A Delsarte–Yudin test of an eigenspace embedding of the Gosset graph as a ground state of −ln r on S²⁰

N = 56 classical particles lie on the unit sphere in ℝ²¹, and r is the chord between two. The energy E sums −ln r over all 1540 pairs, and E₀ is its minimum. The candidate is the vertices of the Gosset graph, which is distance-regular with intersection array {27, 10, 1; 1, 10, 27}, projected on the eigenspace −3 of its adjacency matrix and normalized.

Bounds are rounded outwards (lower ones down, upper ones up). Unlike other decimals, differences from a bound (also as percentages) use its printed value.

A vertex has 27, 27, 1 others at graph distances 1, 2, 3. The eigenvalue equation for the inner products t_i at distance i reads 27t₁ = −3, 1 + 16t₁ + 10t₂ = −3t₁, 10t₁ + 16t₂ + t₃ = −3t₂, so they are −1/9, 1/9, −1. Their squares sum to 8/3 over all vertices, which confirms the dimension 56/(8/3) = 21.

With t = x·y = 1 − r²/2, a pair has f(t) = −½ ln(2 − 2t). The zonal polynomials of S²⁰ are P₁ = t, P₂ = (21t² − 1)/20, P₃ = (23t³ − 3t)/20, P₄ = (575t⁴ − 138t² + 3)/440, … Decimals are calculated from unrounded values, and then rounded.
t | partners n | f | P₂ | P₃ | P₄
−1 | 1 | −0.69314718 | 1 | −1 | 1
−1/9 | 27 | −0.39925385 | −1/27 | 11/729 | 227/72171
1/9 | 27 | −0.28768207 | −1/27 | −11/729 | 227/72171
So E/N = ½ Σ n f = −9.6202085. The candidate's structure factors S_k = 1 + Σ n P_k are S₁ = 0, S₂ = 0, S₃ = 0, S₄ = 5800/2673, so it's a 3-design. Any configuration's S_k are sums of squares, and for h = Σ c_k P_k,
2E/N = 56c₀ − h(1) + Σ n (f − h) + Σ_(k≥1) c_k S_k.
A bound needs h ≤ f and c₁, c₂, … ≥ 0.

Interpolating f at its own −1, −1/9, −1/9, 1/9, 1/9 gives Newton coefficients −0.69314718, 0.33063, 0.13429125, 0.090033485, 0.071221861, and h = −0.3341699 + 0.52204999 P₁ + 0.25567589 P₂ + 0.14710338 P₃ + 0.054500207 P₄. It proves E₀/N ≥ −9.67934, and misses the candidate by (c₄S₄)/2 ≈ 0.0591.

In an ideal 3-design, the 55 partners would have Σt = −1, Σt² = 5/3, Σt³ = −1. Gauss quadrature puts them at the roots of 51t² + 30t − 1, that is at −0.6199, 0.0316, with weights 4.21, 50.79. Let h touch f nearby. The divided differences of f at −8/13, −8/13, 1/20, 1/20 are
order 0: −0.58636013, −0.58636013, −0.32092694, −0.32092694
order 1: 0.30952381, 0.39891693, 0.52631579
order 2: 0.13434804, 0.1914665
order 3: 0.085842765
Newton's products expand as
t + 8/13 = 8/13 + P₁
(t + 8/13)² = 1513/3549 + (16/13) P₁ + (20/21) P₂
(t + 8/13)²(t − 1/20) = 2647/70980 + (8699/19435) P₁ + (307/273) P₂ + (20/23) P₃
So h = −0.33540778 + 0.513298 P₁ + 0.22448432 P₂ + 0.074645882 P₃. The slack f − h = (t + 8/13)²(t − 1/20)² f⁽⁴⁾(ξ)/24 is nonnegative, like every derivative of f. Hence E₀/N ≥ (56c₀ − h(1))/2 ≈ (56 × (−0.33540778) − 0.47702042)/2, and
−9.62993 ≤ E₀/N ≤ −9.62020.

These bounds differ by 0.00973, which is 2.2% of the 0.442 saved over random positions. Of the slack, 29.4% comes from t = −1, 52.1% from t = −1/9 and 18.5% from t = 1/9. The candidate is not a ground state: numerical descent reaches a verified E/N ≤ −9.62115, which is below the candidate's E/N by 0.00094, or 9.7% of the gap. So −9.62993 ≤ E₀/N ≤ −9.62115.

Lower degrees give −9.78 (degree 1, contacts at −0.018) and −9.653 (degree 2, contacts at −1, 0.012).